Temple's bound with a proved gap for a 16-site piece of the square lattice in the Hubbard model

The sites, with one orbital each, lie on a square grid:

 1   2   3   4   5       6   7
     8   9  10  11  12  13  14
                15  16

The 20 nearest-neighbour bonds are 1–2–3–4–5, 6–7, 8–9–…–14, 15–16, 2–8, 3–9, 4–10, 5–11, 6–13, 7–14, 11–15 and 12–16. The Hamiltonian is H = −Σ tᵢⱼhᵢⱼ + U Σ nᵢ↑nᵢ↓, where hᵢⱼ = Σσ (c†ᵢσ cⱼσ + h.c.) hops along a bond. The hopping tᵢⱼ is 1.5 on 10–11, and 1 on the other bonds, with U = 8.

With four electrons and total spin 0, this finite lattice model has 5,440 multiplets, with energies E₀ ≤ E₁ ≤ …. We bound E₀ from both sides, using only products of the Hamiltonian with vectors.

Bounds are rounded outwards: lower ones (including Temple's ρ) down, and upper ones (the mean energies) up. Differences and percentages come from the printed numbers.

Temple's inequality says that a state with mean energy m and variance σ² gives E₀ ≥ m − σ²/(ρ − m), provided that m < ρ ≤ E₁. It follows from ⟨(H − E₀)(H − ρ)⟩ ≥ 0. A Ritz value for E₁ is an upper bound, so it can't serve as ρ. But the repulsion is positive, so no level Eⱼ falls as U grows, and at U = 0 all are known. The one-electron levels are ±2.9698, ±2.3086, ±1.9953, ±1.4142, ±0.7924, ±0.5482, ±0.4372 and 0 (twice). Listing their occupations from the lowest up, the free singlets begin:

level | occupations | energy
E₀ | 22 | −10.5568
E₁ | 211 | −10.2435
E₂ | 202 | −9.9302
E₃ | 2101 | −9.6624
E₄ | 121 | −9.5823
E₅ | 2011 | −9.3491

The free E₁ gives ρ = −10.244, but at U = 8 the best trial state has m = −9.589333, which is above it. So start from E₅ ≥ −9.350 and raise U in steps, with the start and the steps planned from the numerical low spectrum up to the final U. Eⱼ ≥ x means that at most j levels lie below x, so finding i of them in a window under x leaves at most j − i below the window, there and at all larger U. Residuals verify each value to 10⁻⁴ (0.08 s in all, without the planning).

U | known | eigenvalues found below that | conclusion
0.9 | E₅ ≥ −9.350 | −9.3594, −9.4048 | E₃ ≥ −9.405
2.3 | E₃ ≥ −9.405 | −9.4147 | E₂ ≥ −9.415
3.6 | E₂ ≥ −9.415 | −9.4198 | E₁ ≥ −9.420

So ρ = −9.420 is valid at U = 8, whereas such a chain from E₃ or E₄ is estimated to end near −9.69 or −9.61. The trial states are Lanczos vectors grown from the free ground singlet, which has Σ⟨nᵢ↑nᵢ↓⟩ = 0.0005 + 0.0153 + 0.0322 + 0.0196 + 0.0058 + 2×0.0054 + 0.0030 + 0.0081 + 0.0278 + 0.0451 + 0.0743 + 0.0366 + 0.0263 + 0.0067 + 0.0065 = 0.3186, and so m ≈ −10.5568 + 8×0.3186. The tridiagonal matrix begins with −8.01, 3.41, 9.06, 4.59, 2.91 on its diagonal and 4.03, 4.69, 10.05, 5.33 beside it. Lehmann's bound is Temple's for the vector of the same Krylov space that makes it highest. Widths are shares of the 1.58 that m gains in all.

Lanczos steps | m ≥ E₀ | σ² | ρ − m | Temple | width | Lehmann | width
0 | −8.007 | 16.3 | −1.413 | no bound | – | no bound | –
1 | −9.289 | 2.02 | −0.131 | no bound | – | no bound | –
2 | −9.407 | 0.695 | −0.013 | no bound | – | no bound | –
3 | −9.491 | 0.284 | 0.071 | −13.5 | 254% | −12.42 | 185%
4 | −9.5225 | 0.187 | 0.1025 | −11.35 | 116% | −10.52 | 63%
6 | −9.565 | 0.0849 | 0.145 | −10.16 | 38% | −9.81 | 16%
8 | −9.5818 | 0.0299 | 0.1618 | −9.77 | 12% | −9.660 | 4.9%
10 | −9.587 | 0.00769 | 0.167 | −9.634 | 3.0% | −9.609 | 1.4%
12 | −9.5885 | 0.00252 | 0.1685 | −9.604 | 0.98% | −9.5951 | 0.42%
15 | −9.5890 | 0.000710 | 0.1690 | −9.5933 | 0.27% | −9.5906 | 0.10%
20 | −9.589323 | 0.0000554 | 0.169323 | −9.58966 | 0.021% | −9.58946 | 0.0087%
25 | −9.589333 | 0.00000088 | 0.169333 | −9.589339 | 0.00038% | −9.589337 | 0.00025%

Taking E₀ ≈ −9.589333, after eight steps the upper bound is off by 0.0075 and Temple's by 0.18. The inequality allows the admixed states to sit at ρ, 0.169 above E₀, while their typical excitation energy σ²/(m − E₀) is 0.0299/0.0075 ≈ 4.0. The numerical E₁ ≈ −9.066 in place of ρ would narrow Temple's last bracket by a factor of 3.09. Temple's last bound is −9.589339, and Lehmann's best gives −9.589337 ≤ E₀ ≤ −9.589333. This singlet is nondegenerate, with the next at least 0.169333 higher.